Gap of a valence-bond solid of spins 3/2, 1 and 2

An infinite chain repeats the sites A, B, C, D, E, F, of spins 3/2, 1, 1, 3/2, 2, 2. H = Σhᵢ has P(5/2) on AB, P(2) on BC, P(5/2) on CD, P(5/2) + (1/2)P(7/2) on DE, P(3) + (1/2)P(4) on EF and P(5/2) + (1/2)P(7/2) on FA, where P(J) projects two neighbours on total spin J. Bound the bulk gap Δ.

All bounds are rounded outwards (lower ones down, upper ones up). The percentage width comes from the printed bounds, as does the percentage after “at least”, which is rounded down.

The ground state Ω has n = 1, 1, 1, 2, 2, 2 spin-½ singlets on AB, BC, CD, DE, EF, FA, which caps J at 3/2, 1, 3/2, 3/2, 2, 3/2, and is unique by the AKLT argument. With x = Sᵢ·Sᵢ₊₁:
AB, CD: J = 1/2, 3/2, 5/2 has x = −5/2, −1, 3/2, so h = (2x + 5)(x + 1)/20
BC: J = 0, 1, 2 has x = −2, −1, 1, so h = (x + 2)(x + 1)/6
DE, FA: J = 1/2, 3/2, 5/2, 7/2 has x = −9/2, −3, −1/2, 3, so h = −(2x + 9)(x + 3)(16x − 55)/1260
EF: J = 0, 1, 2, 3, 4 has x = −6, −5, −3, 0, 4, so h = −(x + 6)(x + 5)(x + 3)(13x − 56)/5040

Upper bounds. The single mode ΣuᵢSᵢᶻΩ is orthogonal to Ω. Sᵢᶻ raises a bond's total spin J by at most 1, so the bond costs K|uᵢ − uᵢ₊₁|², with K the product of the top J's probability, the mean squared matrix element and the first penalty. Correlations are ⟨SᵢᶻSⱼᶻ⟩ = (Sᵢ+1)(Sⱼ+1)/3 times −n/(n+2) for each bond between.
bond | J: probability | squared element | K | −n/(n+2)
AB | 1/2: 4/9, 3/2: 5/9 | 3/2 → 5/2: 3/10 | 1/6 | −1/3
BC | 0: 1/3, 1: 2/3 | 1 → 2: 5/18 | 5/27 | −1/3
CD | 1/2: 4/9, 3/2: 5/9 | 3/2 → 5/2: 3/10 | 1/6 | −1/3
DE | 1/2: 1/2, 3/2: 1/2 | 3/2 → 5/2: 7/10 | 7/20 | −1/2
EF | 0: 1/5, 1: 9/20, 2: 7/20 | 2 → 3: 4/5 | 7/25 | −1/2
FA | 1/2: 1/2, 3/2: 1/2 | 3/2 → 5/2: 7/10 | 7/20 | −1/2
For uᵢ = (−1)ⁱ a cell has energy 4046/675 and squared norm 3415/129, so Δ ≤ 0.227. Multiplying uᵢ by 1, 1, 1, 1, 2, 2 on A, B, C, D, E, F changes these to 17353/1350 and 37631/645, so Δ ≤ 0.221. Optimizing a plane wave that alters Ω's matrix-product tensors on 1, 2, 3 sites (23, 85, 273 parameters, 0.3 s) gives Δ ≤ 0.219, 0.185, 0.1812 at a phase per cell of 0. On 2 sites, waves with Sᶻ = 0, 1, 2 give 0.185, 0.185, 0.441.

On three sites the penalized spins of the two bonds overlap by 6j symbols. The lowest sectors of h₁ + h₂ with several states in which both bonds can be penalized:
sites | total spin | bond spins | overlaps | least nonzero level
ABC | 3/2 | 5/2 × 2 | [[√5/10]] | 20E² − 40E + 19 = 0, E = (10 − √5)/10
ABC | 5/2 | 5/2 × 2 | [[√30/10]] | 10E² − 20E + 7 = 0, E = (10 − √30)/10
CDE | 3/2 | 5/2 × 5/2 | [[3/10]] | 7/10
CDE | 5/2 | 5/2 × 5/2,7/2 | [[6√14/35,1/√35]] | 350E³ − 875E² + 551E − 98 = 0, E = 0.3181
CDE | 7/2 | 5/2 × 5/2,7/2 | [[3√105/35,2√70/35]] | 70E² − 175E + 78 = 0, E = 0.5805
DEF | 3/2 | 5/2,7/2 × 3 | [[3√21/35], [√7/35]] | 350E³ − 875E² + 645E − 147 = 0, E = 0.4866
DEF | 5/2 | 5/2,7/2 × 3,4 | [[13√14/70,3√30/70], [3√42/70,√10/70]] | 49000E⁴ − 147000E³ + 132325E² − 44930E + 4704 = 0, E = 0.1900
DEF | 7/2 | 5/2,7/2 × 3,4 | [[2√105/35,4/7], [√70/14,√6/14]] | 1960E³ − 5880E² + 5013E − 1233 = 0, E = 0.4387
BCD has the same least levels as ABC.
FAB has the same least levels as CDE.
EFA has the same least levels as DEF.
Over all sectors, listed or not, the nonzero levels are at least 0.4522 on ABC and BCD; 0.3181 on CDE and FAB; 0.1899 on DEF and EFA. As H² ≥ Σ(hᵢ + hᵢ₊₁)² − Σhᵢ², and h² is at most its largest weight times h, H² ≥ γH holds with γ, set by EF, equal to 0.1899 + 0.1899 − 1, which is not positive.

Lower bounds. Let εₘ be the least nonzero level of m consecutive terms with open ends. Terms more than 1 apart commute, so their products are ≥ 0, and ‖h‖ ≤ 1. Squaring the block and adding its translates, as Knabe did, then gives Δ ≥ (mεₘ − 1)/(m − 1). Gosset and Mozgunov's weights j(m + 1 − j) on the terms give (28/27)(ε₆ − 3/28) at m = 6. More flexibly, a semidefinite program makes Σᵢⱼhᵢhⱼ/(m − |i − j|) − γΣhᵢ/m + Y⊗1 − 1⊗Y ≥ 0 on the block, where Y acts on the excited states of m − 1 terms, within each total spin. Over all translates Y cancels and only distant products are missing, so H² ≥ γH and Δ ≥ γ.
m | largest matrix | εₘ ≥ | its total spin and sites | Knabe | Gosset–Mozgunov | unknowns in Y | γ | seconds
2 | 4 | 0.1899 | 5/2, DEF | none | none | 9 | fails (≈ −0.35) | 0.08
3 | 13 | 0.1762 | 1, DEFA | none | none | 98 | 0.105 | 0.2
4 | 36 | 0.1823 | 2, CDEFA | none | none | 998 | 0.1718 | 1
5 | 101 | 0.1848 | 1, BCDEFA | none | 0.0458 | – | not run | 0.2
6 | 415 | 0.1845 | 5/2, ABCDEFA | 0.0214 | 0.0802 | – | not run | 2

What mattered at m = 4. Each version of that inequality is limited by a worst block state (uncertified), whose products at distance 0, 1, … add up to about the best γ, in units of its energy. With Y = 0 it has 15, 35, 35, 15% of its energy on successive terms (averaged over degenerate states), whereas Y forces equal shares, on average over where the block starts.
version | % of its energy in the leading parts of h | products by distance | γ
Y = 0 | EF(3): 42, DE(5/2): 22, FA(5/2): 22, AB(5/2): 4, the rest: 10 | 0.971, −1.128, 0.134, 0.005 | none
no products beyond distance 1 | EF(3): 30, DE(5/2): 21, FA(5/2): 21, AB(5/2): 9, the rest: 19 | 0.968, −1.033 | none
full | EF(3): 33.9, DE(5/2): 21.5, FA(5/2): 21.5, AB(5/2): 8.1, the rest: 15.0 | 0.983, −0.930, 0.113, 0.007 | 0.1718

So 0.1718 ≤ Δ ≤ 0.1812, a width of 5.2% of the upper bound. The bound from the best explicit u above is too high by at least 21%.